Sums of squares for the gap of an AKLT chain with biaxial anisotropy

On an infinite chain with the Cartesian spin-1 states |x⟩, |y⟩, |z⟩, Ω has amplitudes ⋯A(s₁)A(s₂)⋯, where
A(x) = [[0,2], [2,0]]
A(y) = [[0,5], [−5,0]]
A(z) = [[6,0], [0,−6]]
In H = Σhᵢ, each h projects 2 adjacent sites on the kernel of their density matrix in Ω. Bound the bulk gap Δ.

All bounds are rounded outwards (lower ones down, upper ones up). The percentage width comes from the printed bounds, as does the factor after “at least”, which is rounded down.

The entries of A(s₁)A(s₂) give the 2-site states that occur in Ω:
(1,1): 4|xx⟩ − 10|xy⟩ + 10|yx⟩ − 25|yy⟩ + 36|zz⟩
(1,2): −12|xz⟩ − 30|yz⟩ + 12|zx⟩ + 30|zy⟩
(2,1): 12|xz⟩ − 30|yz⟩ − 12|zx⟩ + 30|zy⟩
(2,2): 4|xx⟩ + 10|xy⟩ − 10|yx⟩ − 25|yy⟩ + 36|zz⟩
They span 4 of 9 dimensions. Products of length 2 span all 2×2 matrices and 3 sites have exactly 4 zero-energy states. So on any longer stretch those differ only by their end indices, and Ω is the infinite chain's only one. The range of h, split into the parts P that it does not mix, is the orthogonal complement, spanned by these vectors:
P₁: 2|xx⟩ − 4|yy⟩ − 3|zz⟩; 7|xx⟩ + 4|yy⟩ + 2|zz⟩
P₂: |xy⟩ + |yx⟩
P₃: |xz⟩ + |zx⟩
P₄: |yz⟩ + |zy⟩

The transfer map E(X) = ΣA(s)XA(s)ᵀ is [[36,29], [29,36]] on X₁₁,X₂₂ and [[−36,−21], [−21,−36]] on X₁₂,X₂₁. From (x + 57)(x + 15)(x − 7)(x − 65) = 0 its top eigenvalue is λ = 65, with left eigenvector L = diag(1, 1) and right R = diag(1, 1). The next in modulus is −57, so the correlation length is 7.61.

One site has density matrix [[4,0,0], [0,25,0], [0,0,36]]/65. A single mode Σₓe^(ikx)(Oₓ − ⟨O⟩)Ω is orthogonal to Ω, so Δ is at most its energy f/S, where f and S are the Fourier sums over all x of ⟨O₀†HOₓ⟩ and of the connected Cₓ = ⟨O₀†Oₓ⟩. Cₓ and S come from unrounded values. Leaving out each O that repeats a bound:
O | ⟨O⟩ | C₀, C₁, C₂ | f | k | S | Δ ≤
|x⟩⟨x| | 4/65 | 244/4225, 0, 0 | 0.06526 − 0.05024 cos k | 0 | 244/4225 | 0.261
|x⟩⟨y| | 0 | 5/13, −4/169, −28/10985 | 133525/327353 − (36675/327353) cos k | 0 | 125/377 | 58/65
|x⟩⟨z| | 0 | 36/65, −144/4225, 0.00787 | 0.587 + 0.0261 cos k | π | 0.642 | 0.874
|y⟩⟨y| | 5/13 | 40/169, 0, 0 | 0.437 − 0.0363 cos k | 0 | 40/169 | 1.70
|y⟩⟨z| | 0 | 36/65, −36/169, 0.187 | 0.629 − 0.0159 cos k | π | 261/65 | 0.161
|z⟩⟨x| | 0 | 4/65, −144/4225, 0.00787 | 0.0500 − 0.0424 cos k | π | 244/1625 | 0.616
|z⟩⟨y| | 0 | 5/13, −36/169, 0.187 | 0.3126 − 0.01673 cos k | π | 50/13 | 0.0857
|z⟩⟨z| | 36/65 | 0.247, 0, 0 | 0.450 − 0.0441 cos k | 0 | 0.247 | 1.65
Optimizing a plane wave of one tensor B that replaces the A's on 1, 2, 3, 4, 5 sites (8, 24, 72, 216, 648 parameters, 2 s) gives Δ ≤ 0.008559, 0.008557, 0.008557, 0.008557, 0.008557 at k = π.

A short certificate, checked exactly, is M = 0.5{h₁,h₂} + 0.5{h₂,h₃} + {h₁,h₃} + ΣᵢΣ_P aᵢ(P) Pᵢ ≥ 0, where h = ΣP:
P | a₁, a₂, a₃ | 1 − Σa
P₁ | 0.25, 0.5, 0.243 | 0.007
P₂ | 0.25, 0.497, 0.246 | 0.007
P₃ | 0.248, 0.496, 0.249 | 0.007
P₄ | 0.05, 0.9, 0.043 | 0.007
The anticommutators have total weight 1 at each distance up to 2, as in H², and farther terms commute and have products ≥ 0. So the translates of M add up to at most H² − 0.007H, and Δ ≥ 0.007.

Lower bounds. Let εₘ be the least nonzero level of m consecutive terms with open ends. Terms more than 1 apart commute, so their products are ≥ 0, and ‖h‖ ≤ 1. Squaring the block and adding its translates, as Knabe did, then gives Δ ≥ (mεₘ − 1)/(m − 1), which no length below makes positive. More flexibly, a semidefinite program makes Σᵢⱼhᵢhⱼ/(m − |i − j|) − γΣhᵢ/m + Y⊗1 − 1⊗Y ≥ 0 on the block, where Y acts on the excited states of m − 1 terms, within each class of strings that they connect. Over all translates Y cancels and only distant products are missing, so H² ≥ γH and Δ ≥ γ.
m | largest matrix | εₘ ≥ | unknowns in Y | γ | seconds
2 | 7 | 1/2 | 6 | none | 0.01
3 | 21 | 0.2974 | 78 | 0.00710 | 0.04
4 | 61 | 0.1972 | 780 | 0.00835 | 0.7
5 | 183 | 0.1410 | 7260 | 0.008534 | 66

What mattered at m = 4. Each version of that inequality is limited by a worst block state (uncertified), whose products at distance 0, 1, … add up to about the best γ, in units of its energy. With Y = 0 it has 14, 36, 36, 14% of its energy on successive terms, whereas Y forces equal shares.
version | % of its energy in the leading parts of h | products by distance | γ
Y = 0 | P₁: 40, P₃: 34, P₂: 26, the rest: <1 | 1.000, −1.071, 0.001, ≈0 | none
no products beyond distance 1 | P₁: 41, P₃: 36, P₂: 23, the rest: <1 | 1.0000, −0.9937 | 0.00633
full | P₃: 57, P₂: 40, P₁: 3 | 1.0000, −0.9917, ≈0, ≈0 | 0.00835
The best trial state puts 12, 36, 52, <1% of its energy in P₁, P₂, P₃, P₄.

So 0.008534 ≤ Δ ≤ 0.008557, a width of 0.27% of the upper bound. The level ε₅ exceeds Δ by a factor of at least 16. A ring of 9 sites has gap 0.0683 (uncertified), but these bounds are for the infinite chain.